A particle in a polyomino of 16 squares with three partitions

· A B · ·
· C D E ·
F G H I J
K L M N ·
O P · · ·

A to P are unit squares. Walls of zero thickness stand between C and D, between K and L and between L and M. Bound the lowest eigenvalue λ of the continuum −∇² in the lettered region, with ψ = 0 on its walls. How is the kinetic energy shared between the directions?

Bounds, including the ranges in percent, are rounded outwards (lower ones down, upper ones up). Gaps and those ranges come from the printed bounds.

Enlarging the region lowers λ, so the enclosing 5×5 box gives λ ≥ π²(1/25 + 1/25) ≥ 0.7895. Rounding it into a disc of the same area 16 also lowers it (Faber–Krahn), so λ ≥ 2.4048²π/16 ≥ 1.135. Along a wall-to-wall chord of length ℓ, the kinetic energy is at least π²/ℓ² per unit probability. Summed over the axis-parallel chords through a point, 1/ℓ² is 1/25 + 1/25 = 2/25 in G; 1/25 + 1/16 = 41/400 in H; 1/25 + 1/9 = 34/225 in F and I; 1/25 + 1/4 = 29/100 in A and P; 1/16 + 1/4 = 5/16 in B, D and M; 1/9 + 1/4 = 13/36 in E, N and O; and no less in C, J, K and L. So λ ≥ 2π²/25 ≥ 0.7895.

The inscribed 2×3 rectangle DEHIMN gives λ ≤ 13π²/36 ≤ 3.565. A better trial state mixes the normalized ground states of two rectangles, each extended by zero: u₁ on DEHIMN (2×3, level 3.565) and u₂ on FGHIJ (5×1, level 10.27). Where they overlap, (∫uᵢuⱼ, ∫∇uᵢ·∇uⱼ) is (0.528, 0.788) for u₁u₂. These are rounded to the safe side, and ψ = 5u₁ + u₂ has ∫ψ² ≥ 31.28 and ∫|∇ψ|² ≤ 107.275, so λ ≤ 3.430.

Hersch's method gives each shared edge its own number p, and adds p∫ψ² over that edge to the energy on one side and −p∫ψ² on the other, which changes nothing in total. Each square then separates into intervals with these Robin coefficients at their ends (∞ at walls), and λ is at least the lowest square's level. The table gives each interval's two coefficients and its ground state, with rounded constants and coordinates measured within the square, and adds up the exact levels, each rounded down.

square | x ends: ground state | y ends: ground state | level ≥
A | (∞, −1.6): sinh(1.43x) | (1.4, ∞): sin(2.15(1−y)) | −2.031 + 4.615 = 2.584
B | (1.6, ∞): sin(2.20(1−x)) | (−1.6, ∞): sinh(1.43(1−y)) | 4.838 − 2.031 = 2.807
C | (∞, ∞): sin(πx) | (−2.6, −1.4): cosh(2.68(1−y) − 0.58) | 9.869 − 7.179 = 2.690
D | (∞, 0.4): sin(1.79x) | (−0.9, 1.6): sinh(0.777(1−y) + 0.53) | 3.206 − 0.605 = 2.601
E | (−0.4, ∞): sin(1.26(1−x)) | (−0.6, ∞): sin(1.05(1−y)) | 1.598 + 1.108 = 2.706
F | (∞, −1.8): sinh(1.68x) | (2.6, ∞): sin(2.40(1−y)) | −2.819 + 5.744 = 2.925
G | (1.8, −1.1): sinh(1.02x + 0.65) | (2.7, 2.6): cos(1.90y − 0.96) | −1.051 + 3.603 = 2.552
H | (1.1, 0.1): cos(0.958x − 0.85) | (1, 0.9): cos(1.28y − 0.66) | 0.918 + 1.632 = 2.550
I | (−0.1, 2.7): sin(1.09(1−x) + 0.39) | (0.9, 0.6): cos(1.15y − 0.67) | 1.198 + 1.315 = 2.513
J | (−2.7, ∞): sinh(2.67(1−x)) | (∞, ∞): sin(πy) | −7.153 + 9.869 = 2.716
K | (∞, ∞): sin(πx) | (−0.2, −2.6): cosh(2.63y − 0.076) | 9.869 − 6.926 = 2.943
L | (∞, ∞): sin(πx) | (1.5, −2.7): cosh(2.71y + 0.62) | 9.869 − 7.328 = 2.541
M | (∞, 0.1): sin(1.63x) | (∞, −1): y | 2.663
N | (−0.1, ∞): sin(1.50(1−x)) | (∞, −0.9): sin(0.542y) | 2.263 + 0.294 = 2.557
O | (∞, −1.1): sinh(0.553x) | (∞, 0.2): sin(1.69y) | −0.307 + 2.851 = 2.544
P | (1.1, ∞): sin(2.06(1−x)) | (∞, −1.5): sinh(1.29y) | 4.247 − 1.659 = 2.588

Hence λ ≥ 2.513, set by I. Subdividing tightens this. Each row below uses the optimal p on its grid for the lower bound, and Rayleigh–Ritz with piecewise biquadratic functions for the upper one. Graded parts grow as 1:3:5:… from both ends.

parts per side | numbers p | functions | lower | upper | gap/upper | time
1 | 19 | 37 | 2.575 | 3.013 | 15% | 6 ms
2 equal | 102 | 203 | 2.677 | 2.964 | 9.7% | 20 ms
4 equal | 460 | 919 | 2.782 | 2.934 | 5.2% | 40 ms
8 equal | 1944 | 3887 | 2.843 | 2.920 | 2.6% | 0.3 s
8 graded | 1944 | 3887 | 2.877 | 2.910 | 1.1% | 0.2 s
16 graded | 7984 | 15967 | 2.896 | 2.907 | 0.38% | 0.8 s

The certificate's 2.513 closes 78% of the gap between Faber–Krahn's 1.135 and the upper bound 2.907.

Let T be the ground state's kinetic energy along the x axis. Multiplying that term by t is the same as dividing lengths along the axis by √t, and the new level is at most 2.907 + (t − 1)T.

t | lower | upper | hence
0.25 | 1.4922 | 1.4983 | T ≤ 1.89
0.64 | 2.274 | 2.287 | T ≤ 1.76
0.81 | 2.575 | 2.589 | T ≤ 1.75
1.21 | 3.220 | 3.240 | T ≥ 1.49
1.44 | 3.559 | 3.583 | T ≥ 1.48
4 | 6.356 | 6.408 | T ≥ 1.14

With 2.896 ≤ λ ≤ 2.907, T is 51% to 61% of λ along x (the best trial state has 56.0%).